First hole band in a continuum model of twisted bilayer WSe₂ at 4.5°

Take a moiré period of 4.2 nm and a mass of 0.43 mₑ, rounded so that a wave p = (h, j), in reciprocal vectors 60° apart, costs 264|p|² = 264(h² + hj + j²) meV. Summing over g = (1, 0), (−1, 1), (0, −1), and with illustrative couplings, one valley's holes see −22 Σ cos(g·r + 128°) in layer 1 and −22 Σ cos(g·r − 128°) in layer 2. Tunnelling out of layer 2 multiplies by −24 Σ exp(iq·r), over q = (−1/3, −1/3), (2/3, −1/3), (−1/3, 2/3). Bloch vector k has p = k + G + K in layer 1 and k + G − K in layer 2, with K = (1/3, 1/3). G is any reciprocal vector. With bands E₁(k) ≤ E₂(k) ≤ …, bound the first one's width W and the gap Δ = min E₂ − max E₁, and test whether the band is topological.

Bounds not marked as approximate are rounded outwards (lower ones down, upper ones up), scaled squared distances up and margins down. Percentages and bounds on W and Δ come from the printed numbers.

The potential is at least −65.4 and the tunnelling at most 72 in norm, so H ≥ 264|p|² − 137.4. Using that on the waves beyond a cutoff, in the Schur complement, gives a lower matrix to set against Ritz's. At Γ and ±K, combine each wave with its turns by 120°, which takes (1, 0) to (−1, 1), and by 240°, weighted by 1, ωᵐ and ω²ᵐ, with ω = exp(2πi/3). H conserves this rotation index m, and the waves with |p|² ≤ 1/3 give these small matrices:

k | m | layer: diagonal entry | size of coupling | lowest level ≤ | with more waves
Γ | 0 | 1: 88 − 22 cos 128° ≈ 101.54; 2: 88 − 22 cos 128° ≈ 101.54 | 48 | 53.6 | [52.7, 52.8]
Γ | 1 | 1: 88 − 22 cos 248° ≈ 96.24; 2: 88 − 22 cos 248° ≈ 96.24 | 24 | 72.3 | [68.1, 68.2]
Γ | 2 | 1: 88 − 22 cos 8° ≈ 66.21; 2: 88 − 22 cos 8° ≈ 66.21 | 24 | 42.3 | [41.7, 41.8]
K | 0 | 1: 88 − 22 cos 128° ≈ 101.54; 2: 0 | 24√3 | −14.8 | [−16.6, −16.5]
K | 1 | 1: 88 − 22 cos 8° ≈ 66.21 | – | 66.3 | [59.2, 59.3]
K | 2 | 1: 88 − 22 cos 248° ≈ 96.24 | – | 96.3 | [88.6, 88.7]

Inversion with the layers swapped gives −K the levels of K, with the same m. In the whole zone |k| ≤ 1/√3, and one lower matrix serves for all levels below 61 if the omitted waves lie higher:

waves | omitted waves at least | upper − lower for E₁ and E₂ at the corners
24 | 264(√(13/3) − 1/√3)² − 137.4 ≈ 460 | up to about 0.18
42 | 264(√(19/3) − 1/√3)² − 137.4 ≈ 855 | up to about 0.0018

The symmetry k → −k, the rotations and a mirror with complex conjugation leave 1/12 of the zone, a triangle with corners Γ = (0, 0), M = (1/2, 0) and K = (1/3, 1/3). Cut it into cells, and let μ ≤ E₁ be the lower matrix's least eigenvalue. For any point c, μ − 264|k − c|² is concave in k, so its least value at the corners bounds the whole cell. With rounded entries, four triangles give E₁ ≥ −17.2:

corners | μ there | c | 264 × squared distance to c | least difference
Γ, M, (1/6, 1/6) | 41.7, −7.6, 1.2 | (0.4, 0.05) | 48.2, 2.0, 10.8 | −9.6
(1/6, 1/6), (1/3, 1/12), K | 1.2, −5.6, −16.6 | (0.33, 0.29) | 16.4, 11.1, 0.6 | −17.2
(1/3, 1/12), (5/12, 1/6), K | −5.6, −12.8, −16.6 | (0.33, 0.29) | 11.1, 3.2, 0.6 | −17.2
(1/3, 1/12), M, (5/12, 1/6) | −5.6, −7.6, −12.8 | (0.42, 0.16) | 5.3, 5.1, 0.1 | −12.9

From above, freeze each cell's lowest state at its centre. Its energy is convex in k, so the corners prove E₁ ≤ 50.4:

corners | frozen state's energy there
Γ, (1/4, 0), (1/12, 1/12) | 50.4, 10.6, 24.3
(1/12, 1/12), (1/4, 0), (1/6, 1/6) | 23.5, 11.4, 2.9
(1/6, 1/6), M, K | 2.7, −0.1, −13.9
(1/4, 0), M, (1/6, 1/6) | 9.4, −5.3, 6.0

E₂ is bounded from below like E₁, after adding to the lower matrix a large multiple of the projector on the centre's lowest state, which has rank one. Conversely, E₁ ≤ −16.563 at K, E₁ ≥ 41.796 at Γ and E₂ ≤ 28.306 at M, so Δ ≤ −13.490 and W ≥ 58.359. The slack is the distance to that, as a share of it. Now bisect the worst cell repeatedly, each half keeping its parent's bound if that is better. Here the corner values and distances aren't rounded.

triangles, at most | min E₁ ≥ | max E₁ ≤ | min E₂ ≥ | W ≤ | slack | time
4 | −17.1 | 50.4 | 22.8 | 67.5 | 16% | 80 ms
16 | −16.568 | 41.806 | 28.252 | 58.374 | 0.026% | 0.4 s

So 58.359 ≤ W ≤ 58.374 and −13.554 ≤ Δ ≤ −13.490 meV. The bands overlap in energy, so these bounds don't show that band 1 is separate, or decide its Chern number.

As the phase varies from its 128°, these are the lowest state's m and the least margin by which it lies below the next:

phase | Γ | K | −K
10° | 0, by 55 | 0, by 108 | 0, by 108
40° | 0, by 40 | 0, by 101 | 0, by 101
70° | 0, by 20 | 0, by 88 | 0, by 88
100° | 0, by 0.72 | 0, by 78 | 0, by 78
130° | 2, by 11 | 0, by 75 | 0, by 75
160° | 2, by 11 | 0, by 79 | 0, by 79

So bands 1 and 2 touch at Γ between 100 and 130°.